A sum of squares for a Heisenberg magnet on a cube

Site i has spin sᵢ and spin vector Sᵢ (ħ = 1). Enclose the lowest eigenvalue E₀ of
  H = 2S₁·S₂ + S₁·S₄ + S₁·S₅ + S₂·S₃ + 2S₂·S₆ + S₃·S₄ + 2S₃·S₇ + S₄·S₈ + S₅·S₆ + S₅·S₈ + S₆·S₇ + 2S₇·S₈, with all spins 1/2

Bounds are rounded outwards (lower ones down, upper ones up). Percentages come from the rounded numbers as printed.

The aim is to write the energy as a constant plus squares A†A, whose means cannot be negative. Write [i j] for 4Sᵢ·Sⱼ. For spins ½, [i j]² = 3 − 2[i j] and [i j][j k] + [j k][i j] = 2[i k]. H is unchanged by the site permutation (1 8)(2 7)(3 6)(4 5). Average the ground state over the group that this generates, and write ≃ between operators that then have equal means. Let K = 4H ≃ 4[1 2] + 2[1 4] + 2[1 5] + 2[2 3] + 4[2 6] + 2[3 4], and take
  A₁ = 8 + 2[1 2] + [2 3] + 2[2 6]
    A₁² = 91 + 24[1 2] + 14[2 3] + 24[2 6] + 4[1 3] + 8[1 6] + 4[3 6]
  A₂ = 5[1 6] − 3[3 6] − 2[6 7] − 3[6 8]
    A₂² = 141 − 50[1 6] − 30[1 3] − 20[1 7] − 30[1 8] − 18[3 6] + 12[3 7] + 18[3 8] − 8[6 7] + 12[7 8] − 18[6 8] ≃ 141 − 32[1 6] − 48[1 3] − 20[1 7] − 30[1 8] − 18[3 6] + 12[2 6] − 8[2 3] + 12[1 2]
  A₃ = 10 + 2[1 4] + 2[3 4] + [4 7] + 2[4 8]
    A₃² = 139 + 32[1 4] + 32[3 4] + 18[4 7] + 32[4 8] + 8[1 3] + 4[1 7] + 8[1 8] + 4[3 7] + 8[3 8] + 4[7 8] ≃ 139 + 32[1 4] + 32[3 4] + 18[2 5] + 32[1 5] + 8[1 3] + 4[1 7] + 8[1 8] + 4[2 6] + 8[1 6] + 4[1 2]
Let W = 12A₁² + A₂² + 5A₃², and compare it with the energy term by term:
operator | coefficient in W | in 80K
[1 2] | 12·24 + 12 + 5·4 = 320 | 320
[1 4] | 5·32 = 160 | 160
[1 5] | 5·32 = 160 | 160
[2 3] | 12·14 − 8 = 160 | 160
[2 6] | 12·24 + 12 + 5·4 = 320 | 320
[3 4] | 5·32 = 160 | 160
[1 3] | 12·4 − 48 + 5·8 = 40 | 0
[1 6] | 12·8 − 32 + 5·8 = 104 | 0
[3 6] | 12·4 − 18 = 30 | 0
[1 7] | −20 + 5·4 = 0 | 0
[1 8] | −30 + 5·8 = 10 | 0
[2 5] | 5·18 = 90 | 0
1 | 12·91 + 141 + 5·139 = 1928 | 0
So 80K ≃ W − 1928 − 104[1 6] − 30[3 6] − 10[1 8] − 90[2 5] − 40[1 3]. As ⟨W⟩ ≥ 0 and each bracket is −3 or 1, 4E₀ ≥ (−1928 − 104 − 30 − 10 − 90 − 40)/80 = −27.525.

For an upper bound, take a + b + c + d, where a = (1,2)(3,7)(4,8)(5,6), b = (1,5)(2,6)(3,4)(7,8), c = (1,4)(2,6)(3,7)(5,8), d = (1,2)(3,4)(5,6)(7,8) are products of singlets (↑↓ − ↓↑)/√2. Between two of them, Sᵢ·Sⱼ is −3/4 or 3/4 times the overlap if their bonds link i to j in an odd or even number of steps, and otherwise 0. So
  ⟨a|H|a⟩ = (3/4)(−2 − 2 − 1 − 1) = −9/2
  ⟨a|b⟩ = 1/4, ⟨a|H|b⟩ = (3/16)(−2 − 1 − 2 − 1 − 2 − 1 − 1 − 2) = −9/4
  ⟨a|c⟩ = 1/4, ⟨a|H|c⟩ = (3/16)(−2 − 1 − 1 − 2 − 2 − 1 − 1 − 1) = −33/16
  ⟨a|d⟩ = 1/2, ⟨a|H|d⟩ = (3/8)(−2 − 1 − 2 − 1 − 1 − 2) = −27/8
  ⟨b|H|b⟩ = (3/4)(−1 − 2 − 1 − 2) = −9/2
  ⟨b|c⟩ = 1/4, ⟨b|H|c⟩ = (3/16)(−1 − 1 − 2 − 1 − 2 − 1 − 1 − 2) = −33/16
  ⟨b|d⟩ = 1/2, ⟨b|H|d⟩ = (3/8)(−2 − 1 − 2 − 1 − 1 − 2) = −27/8
  ⟨c|H|c⟩ = (3/4)(−1 − 2 − 2 − 1) = −9/2
  ⟨c|d⟩ = 1/8, ⟨c|H|d⟩ = (3/32)(−2 − 1 − 1 − 1 − 2 − 1 − 2 − 1 − 1 − 1 − 1 − 2) = −3/2
  ⟨d|H|d⟩ = (3/4)(−2 − 1 − 1 − 2) = −9/2
and ⟨H⟩ = [−9/2 + 2·(−9/4) + 2·(−33/16) + 2·(−27/8) − 9/2 + 2·(−33/16) + 2·(−27/8) − 9/2 + 2·(−3/2) − 9/2]/[1 + 2·(1/4) + 2·(1/4) + 2·(1/2) + 1 + 2·(1/4) + 2·(1/2) + 1 + 2·(1/8) + 1] = −189/31 ≤ −6.0967.

Hence −6.8813 ≤ E₀ ≤ −6.0967, a gap of 13% of the trial energy's depth below the spectrum's mean (at 0). Numerically (uncertified) E₀ ≈ −6.5856, so the upper bound has 62% of the slack.